Stretching zero-point energy of trichloroacetonitrile

Consider the 5 bonds of trichloroacetonitrile (SMILES N#CC(Cl)(Cl)Cl), leaving out all other motion: 1, 2 and 3 are C–Cl (1.794 Å, a = 1.76 Å⁻¹); 4 is C–C (1.463 Å, a = 1.9 Å⁻¹); 5 is C–N (1.158 Å, a = 2.15 Å⁻¹). With Δrᵢ a bond's extension and aᵢ its Morse parameter, let xᵢ = aᵢΔrᵢ ∈ ℝ, pᵢ = −i∂/∂xᵢ and yᵢ = 1 − exp(−xᵢ). Wilson's kinetic matrix and B3LYP/def2-SVP force constants, rounded and without couplings under 0.4%, give symmetric matrices g and f. In cm⁻¹, H = p·gp + y·fy, with

p·gp = 5.845(p₁² + p₂² + p₃²) + 10.14p₄² + 12.06p₅² − 2.994(p₁p₂ + p₁p₃ + p₂p₃) − 3.029(p₁p₄ + p₂p₄ + p₃p₄) − 11.48p₄p₅,
y·fy = 24120(y₁² + y₂² + y₃²) + 36530y₄² + 108800y₅² + 7462(y₁y₂ + y₁y₃ + y₂y₃) + 5199(y₁y₄ + y₂y₄ + y₃y₄) − 446(y₁y₅ + y₂y₅ + y₃y₅) + 967.8y₄y₅.

Bound its lowest eigenvalue E. All claims are about this model, not about experiment.

Bounds, including any figure marked "at least", are rounded outwards (lower ones down, upper ones up); within lower bounds, ε and d·η/2 are rounded up, while the full N is shrunk slightly. The percentages below come from the printed numbers.

Uncoupled, each bond would be a Morse oscillator with energy √(gᵢᵢfᵢᵢ) − gᵢᵢ/4, in all 3·374.014 + 606.082 + 1142.467 = 2870.591. Since |2gᵢⱼpᵢpⱼ| ≤ ε(gᵢᵢpᵢ² + gⱼⱼpⱼ²) for ε = |gᵢⱼ|/√(gᵢᵢgⱼⱼ), and likewise for f, paying for the cross terms leaves the shares (0.289, 0.289, 0.289, −0.111, 0.48) of the gᵢᵢ and (0.597, 0.597, 0.597, 0.728, 0.977) of the fᵢᵢ. With a share that is negative, this way of separating the bonds gives no useful bound.

Completing a square with any vector field F(x) gives p·gp ≥ div F − F·g⁻¹F. Take F = N(y − η) for a matrix N with diagonal d, so that div F = Σdᵢ(1 − yᵢ), and put η = f⁻¹d/2. What remains is a quadratic form, and

E ≥ tr N − d·η/2 whenever f − Nᵀg⁻¹N ⪰ 0.

For N = diag(200.7, 200.7, 200.7, 227.2, 756.5) that matrix has the pivots 13500, 13300, 13100, 24800, 54.5, and E ≥ 1585.8 − 2.50. The choice N = √(gf) makes the matrix vanish. Its trace is half the sum of the harmonic frequencies 477.9, 773.8, 773.8, 1019.7, 2388.6, which before their rounding is at least 2716.93. It has d = (347.15, 347.15, 347.15, 551.69, 1123.78) and η = (0.00500, 0.00500, 0.00500, 0.00641, 0.00517), whose unrounded values give d·η/2 ≤ 7.28. A rounded version that passes the test exactly is N = [347.14, −39.75, −39.75, −61.07, −17.23; −39.75, 347.14, −39.75, −61.07, −17.23; −39.75, −39.75, 347.14, −61.07, −17.23; −31.63, −31.63, −31.63, 551.68, −370.17; −15.46, −15.46, −15.46, −123.35, 1123.75], which gives 2709.57.

From above, take the product of exp(−bᵢ(1 − mᵢ)xᵢ + bᵢyᵢ), with b = (64.24, 64.24, 64.24, 60.02, 94.98) and means ⟨y⟩ = m = (0.0054, 0.0054, 0.0054, 0.00711, 0.00527). Its energy is 1432.03 (kinetic) + 1432.04 (variances) + 8.23 (m·fm). Ritz's method multiplies it by polynomials in y. Each distance below is to the best opposite bound, 2709.65 or 2710.16, relative to the anharmonic correction 7.28.

method | bound | distance | time
N diagonal | ≥ 1583.30 | 15500% | 20 ms
N on bonds that meet (19 entries) | ≥ 2675.6 | 475% | 30 ms
N full (25 entries) | ≥ 2709.65 | 7.0% | 10 ms
degree 0 (1 function) | ≤ 2872.4 | 2240% | 30 ms
degree 2 (21 functions) | ≤ 2737.3 | 380% | 40 ms
degree 4 (126 functions) | ≤ 2715.8 | 84% | 60 ms
degree 6 (462 functions) | ≤ 2711.5 | 25% | 50 ms
degree 8 (1287 functions) | ≤ 2710.44 | 11% | 90 ms
degree 12 (6188 functions) | ≤ 2710.16 | 7.0% | 300 ms

So 2709.65 ≤ E ≤ 2710.16 for trichloroacetonitrile, and the uncoupled value is too high by at least 160.

Forcing some entries of N to zero, and maximizing its trace again, shows what the 4 kinds of pair with the largest |NᵢⱼNⱼᵢ| are worth; the loss is the fall in the lower bound. Couplings are relative to the geometric mean of the diagonal, and the correlation of the y's is the Ritz state's.

pairs | bonds | in g | in f | correlation | loss
(4,5) | C–C, C–N | −0.519 | 0.008 | −0.273 | 430
(1,4) (2,4) (3,4) | C–Cl, C–C | −0.197 | 0.088 | −0.147 | 170
(1,2) (1,3) (2,3) | C–Cl, C–Cl | −0.256 | 0.155 | −0.210 | 210
(1,5) (2,5) (3,5) | C–Cl, C–N | 0 | −0.004 | −0.010 | 34

Gaps and ratios use the printed bounds unless stated. Intermediate decimals and uncertified values are each rounded from full precision. The final lower bound is that of the full N, kept to eight decimals. The rounded N that is printed proves less.